The three lowest ³D levels of O⁶⁺, with the nucleus screened at κ = 0.015

Two electrons move in continuous space around a fixed nucleus of charge 8. In atomic units,
H = p₁²/2 + p₂²/2 − 8exp(−0.015r₁)/r₁ − 8exp(−0.015r₂)/r₂ + 1/r₁₂.
The ³D sector has L = 2, even parity and antisymmetry in the positions of 1 and 2. Its continuum starts at E∞, the screened 1s energy of O⁷⁺. Enclose its lowest levels E₁ ≤ E₂ ≤ E₃, relative to the binding energies Bₖ = E∞ − Eₖ, taking the bound on E₄ from a homotopy.

Bounds and the final ranges are rounded outwards (lower ends down, upper ends up), but Ritz values along the path to the nearest. Gaps, shortfalls and margins come from the printed numbers, unless stated otherwise.

The start. Dropping 1/r₁₂ leaves H(0), two electrons in −8exp(−0.015r)/r. Counting nodes in interval arithmetic gives −31.880168540 ≤ E∞ ≤ −31.880168539. Every other orbital lies above −7.9, and twice that exceeds E∞, so below E∞ one electron stays in 1s. Screening raises a level by between 0 and 0.12:
orbital | Coulomb | screened ≥ | Coulomb + 0.12
3d | −3.55556 | −3.43678 | −3.43556
4d | −2.00000 | −1.88235 | −1.88000
5d | −1.28000 | −1.16381 | −1.16000
6d | −0.88889 | −0.77446 | −0.76889
7d | −0.65306 | −0.54065 | −0.53306
8d | −0.50000 | −0.38991 | −0.38000
9d | −0.39506 | −0.28749 | −0.27506
10d | −0.32000 | −0.21515 | −0.20000
11d | −0.26446 | −0.16252 | −0.14446
Adding E∞, the lowest ³D levels of H(0) are at least −35.3170 (1s3d), −33.7626 (1s4d), −33.0440 (1s5d), −32.6547 (1s6d), −32.4209 (1s7d), −32.2701 (1s8d), −32.1677 (1s9d), −32.0954 (1s10d) and −32.0427 (1s11d).

The homotopy. H(t) = H(0) + t/r₁₂ increases with t, so a lower bound on a level holds for all later t. Each step picks a t at which level j is still under the known bound ρ on level j + 1, and bounds level j by Temple's inequality, Eⱼ ≥ ⟨H⟩ − σ²/(ρ − ⟨H⟩), for a function of 165 terms with variance σ². It starts from H(0)'s level 7, and rounds each bound down:
t | known | ⟨H(t)⟩ | σ² | new
0.86 | E₇ ≥ −32.1677 | −32.16954 | 3.69e-6 | E₆ ≥ −32.1716
1 | E₆ ≥ −32.1716 | −32.26897 | 7.07e-6 | E₅ ≥ −32.2691
1 | E₅ ≥ −32.2691 | −32.43265 | 0.00241 | E₄ ≥ −32.4474
So the index falls from 7 to 4, and that level's Ritz value at t = 1 is −32.4473.

The lowest Ritz values along the path, in the homotopy's space of 165 terms:
t | E₁ | E₂ | E₃ | E₄ | E₅
0 | −35.3169 | −33.7625 | −33.0440 | −32.6546 | −32.4208
0.25 | −35.0988 | −33.6399 | −32.9655 | −32.6002 | −32.3809
0.5 | −34.8875 | −33.5211 | −32.8895 | −32.5475 | −32.3423
0.75 | −34.6831 | −33.4061 | −32.8160 | −32.4966 | −32.3050
1 | −34.4856 | −33.2950 | −32.7450 | −32.4473 | −32.2690

Temple and Lehmann. Take the bound on E₄ as ρ = −32.4474. No level lies between E₃ and ρ, so (H − E₃)(H + 32.4474) ≥ 0. Any ψ with ⟨H⟩ < −32.4474 and variance σ² then gives E₃ ≥ ⟨H⟩ − σ²/(−32.4474 − ⟨H⟩). Temple's bound uses the third Rayleigh–Ritz function, and Lehmann's the function that maximizes the right-hand side, among
ψ = [w₂²P(Ω) + w₁w₂P(Ω − 2) + w₁²P(Ω − 4)] exp(−8r₁ − 1.4r₂) + [w₂²P(Ω − 2) + w₁w₂P(Ω − 3)] exp(−8r₁ − 8r₂) − (1 ↔ 2),
where wⱼ = xⱼ + iyⱼ, and each P(n) is any polynomial of degree n in r₁, r₂, r₁₂ (absent for n < 0). The table gives the Ritz upper bound, that function's variance, the two lower bounds, and the gap from Lehmann to Ritz.
Ω | terms | Ritz | σ² | Temple | Lehmann | gap/B₃ | seconds
1 | 4 | −1.63 | 346 | – | – | – | 0.03
2 | 12 | −32.7449 | 0.00421 | −32.760 | −32.759 | 0.016 | 0.1
3 | 28 | −32.74498 | 0.00207 | −32.7520 | −32.7505 | 0.0064 | 0.2
4 | 57 | −32.74501 | 5.11e-4 | −32.7468 | −32.7462 | 0.0014 | 0.5
5 | 103 | −32.74501 | 7.50e-5 | −32.74527 | −32.74517 | 1.9e-4 | 1
6 | 171 | −32.7450163 | 7.14e-6 | −32.745041 | −32.745030 | 1.6e-5 | 3
Up to Ω = 1 the Ritz value exceeds −32.4474, so no lower bound is given. Interval arithmetic certifies −32.745030 ≤ E₃ ≤ −32.7450163, and the upper bound gives the scale B₃ ≈ 0.8648.

A certificate of 10 terms:
ψ = (1 − 0.925r₂ + 0.00787r₁₂ + 0.175r₂² + 0.00000432r₁r₁₂ − 0.00281r₁₂² + 0.00245r₂³ + 0.000296r₁₂³) w₂² exp(−8r₁ − 1.4r₂) + (−0.37r₂ + 0.623r₁₂) w₂² exp(−8r₁ − 8r₂) − (1 ↔ 2)
has ⟨H⟩ ≈ −32.74482 and σ² ≈ 0.00179. Subtracting 0.00179/0.29742 gives E₃ ≥ −32.7509, which is 0.0068 B₃ short of the upper bound. Refitting without each term in turn, with unrounded coefficients, multiplies the shortfall by 13, 7.9, 1.2, 3.0, 1.0, 1.2, 1.0, 1.2, 1.1, 1.9.

Where the slack in E₃ is. By quadrature, each range of the larger distance holds these shares of the Ritz function's probability and variance:
max(r₁, r₂) | probability at Ω = 5 | σ² at Ω = 2 | σ² at Ω = 5
below 0.06 | < 0.1% | < 0.1% | 0.1%
0.06 to 0.6 | 0.7% | 55.4% | 55.5%
0.6 to 5 | 42.4% | 43.2% | 35.9%
5 to 10 | 56.8% | 1.4% | 7.4%
above 10 | 0.1% | < 0.1% | 1.1%

Level 2. The lower bound on E₃, rounded down, now serves as ρ = −32.746, with
ψ = [w₂²P(Ω) + w₁w₂P(Ω − 2) + w₁²P(Ω − 4)] exp(−8r₁ − 2.3r₂) + [w₂²P(Ω − 2) + w₁w₂P(Ω − 3)] exp(−8r₁ − 8r₂) − (1 ↔ 2).
Ω | terms | Ritz | σ² | Temple | Lehmann | gap/B₂ | seconds
1 | 4 | −32.976 | 0.821 | −36.6 | −34.5 | 1.1 | 0.02
2 | 12 | −33.264 | 0.172 | −33.60 | −33.343 | 0.056 | 0.07
3 | 28 | −33.2928 | 0.0250 | −33.339 | −33.2978 | 0.0035 | 0.2
4 | 57 | −33.29492 | 0.00182 | −33.2983 | −33.29526 | 2.4e-4 | 0.3
5 | 103 | −33.295026 | 9.75e-5 | −33.29521 | −33.295049 | 1.6e-5 | 0.8
6 | 171 | −33.2950295 | 3.76e-6 | −33.2950364 | −33.2950313 | 1.3e-6 | 2
At Ω = 2, by the unrounded values, Lehmann gives up about 0.014 in ⟨H⟩ to cut σ² from 0.172 to 0.0461. So −33.2950313 ≤ E₂ ≤ −33.2950295, and the upper bound gives the scale B₂ ≈ 1.415.

A certificate of 9 terms:
ψ = (1 − 0.14r₂ + 0.0038r₁₂ − 0.14r₁r₂ + 0.14r₁r₁₂ − 0.16r₂³ + 0.038r₁r₂² − 0.038r₁r₁₂²) w₂² exp(−8r₁ − 2.3r₂) + (0.42r₁₂) w₂² exp(−8r₁ − 8r₂) − (1 ↔ 2)
has ⟨H⟩ ≈ −33.28688 and σ² ≈ 0.00829. Subtracting 0.00829/0.54088 gives E₂ ≥ −33.3023, which is 0.0051 B₂ short of the upper bound. Refitted without each term in turn, the shortfall grows by factors of 43, 2.1, 1.1, 1.8, 1.8, 180, 1.7, 1.7, 1.5.

What mattered for E₂. With the space at Ω = 5 restricted in one way at a time, the unrounded bounds lie this far from the unrounded Ritz value at Ω = 6, in units of B₂:
restriction | terms | Ritz above | Lehmann below
full space | 103 | 2.4e-6 | 1.4e-5
without exp(−8r₁ − 8r₂) | 80 | 1.2e-5 | 2.4e-4
no r₁₂ in P | 46 | 7.9e-5 | 0.0060
even powers of r₁₂ in P | 65 | 1.2e-5 | 0.0019
P linear in r₁₂ | 75 | 3.4e-6 | 2.3e-4
P quadratic in r₁₂ | 91 | 2.4e-6 | 3.2e-5
only the factor w₂² | 76 | 3.4e-6 | 1.0e-4

Level 1. The lower bound on E₂, rounded down, now serves as ρ = −33.3, with
ψ = [w₂²P(Ω) + w₁w₂P(Ω − 2) + w₁²P(Ω − 4)] exp(−8r₁ − 3r₂) + [w₂²P(Ω − 2) + w₁w₂P(Ω − 3)] exp(−8r₁ − 8r₂) − (1 ↔ 2).
Ω | terms | Ritz | σ² | Temple | Lehmann | gap/B₁ | seconds
0 | 1 | −34.26 | 0.807 | −35.11 | −35.11 | 0.33 | 0.03
1 | 4 | −34.468 | 0.102 | −34.556 | −34.510 | 0.016 | 0.03
2 | 12 | −34.4848 | 0.0113 | −34.4944 | −34.4877 | 0.0011 | 0.1
3 | 28 | −34.48554 | 7.36e-4 | −34.48617 | −34.48589 | 1.3e-4 | 0.2
4 | 57 | −34.485563 | 7.12e-5 | −34.485624 | −34.485608 | 1.7e-5 | 0.6
5 | 103 | −34.48556383 | 9.213e-6 | −34.4855717 | −34.4855696 | 2.2e-6 | 2
So −34.4855696 ≤ E₁ ≤ −34.48556383, and the upper bound gives the scale B₁ ≈ 2.605.

A certificate of 8 terms:
ψ = (1 + 0.87r₂ + 0.097r₁₂ − 0.13r₁r₂ + 0.13r₁r₁₂ − 0.027r₁₂² + 0.16r₂³) w₂² exp(−8r₁ − 3r₂) + (0.14) w₂² exp(−8r₁ − 8r₂) − (1 ↔ 2)
has ⟨H⟩ ≈ −34.48549 and σ² ≈ 0.00235. Subtracting 0.00235/1.18549 gives E₁ ≥ −34.4875, which is 7.4e-4 B₁ short of the upper bound. Refitted without each term in turn, the shortfall grows by factors of 69, 22, 3.2, 2.2, 2.2, 2.1, 6.5, 1.4.

Uncertified moments of three trial functions for E₁, where a cusp is the mean logarithmic slope of ψ at contact:
function | Ritz, Ω = 2 | Lehmann, Ω = 2 | Ritz, Ω = 5
⟨r₁⟩ = ⟨r₂⟩ | 0.8388 | 0.8207 | 0.8431
⟨r₁₂⟩ | 1.503 | 1.467 | 1.512
⟨1/r₁₂⟩ | 0.7786 | 0.7949 | 0.7765
cusp in r₁ (Kato's value: −8) | −7.999 | −8.000 | −8.000

What the starting level buys:
start at t = 0 | steps in t | E₄ ≥ | margin over E₃'s upper bound, in B₃
E₄ ≥ −32.6547 | none | −32.6547 | 0.10
E₅ ≥ −32.4209 | 1 | −32.4478 | 0.34
E₆ ≥ −32.2701 | 0.975, 1 | −32.4475 | 0.34
E₇ ≥ −32.1677 | 0.86, 1, 1 | −32.4474 | 0.34
E₈ ≥ −32.0954 | 0.765, 1, 1, 1 | −32.4474 | 0.34
E₉ ≥ −32.0427 | 0.69, 1, 1, 1, 1 | −32.4474 | 0.34

What follows. One unit of energy is about 27.211 eV, and the approximate values come from the lower ends. The last 2 columns show how far each lower bound falls short of the best upper one, divided by that level's scale.
k | Bₖ | ≈ Bₖ in eV | H(0) | Lehmann
1 | 2.60539529 to 2.60540107 | 70.9 | 0.32 | 2.2e-6
2 | 1.4148609 to 1.4148628 | 38.5 | 0.33 | 1.3e-6
3 | 0.8648477 to 0.8648615 | 23.5 | 0.35 | 1.6e-5
The fourth ³D level is bound by at most 0.57.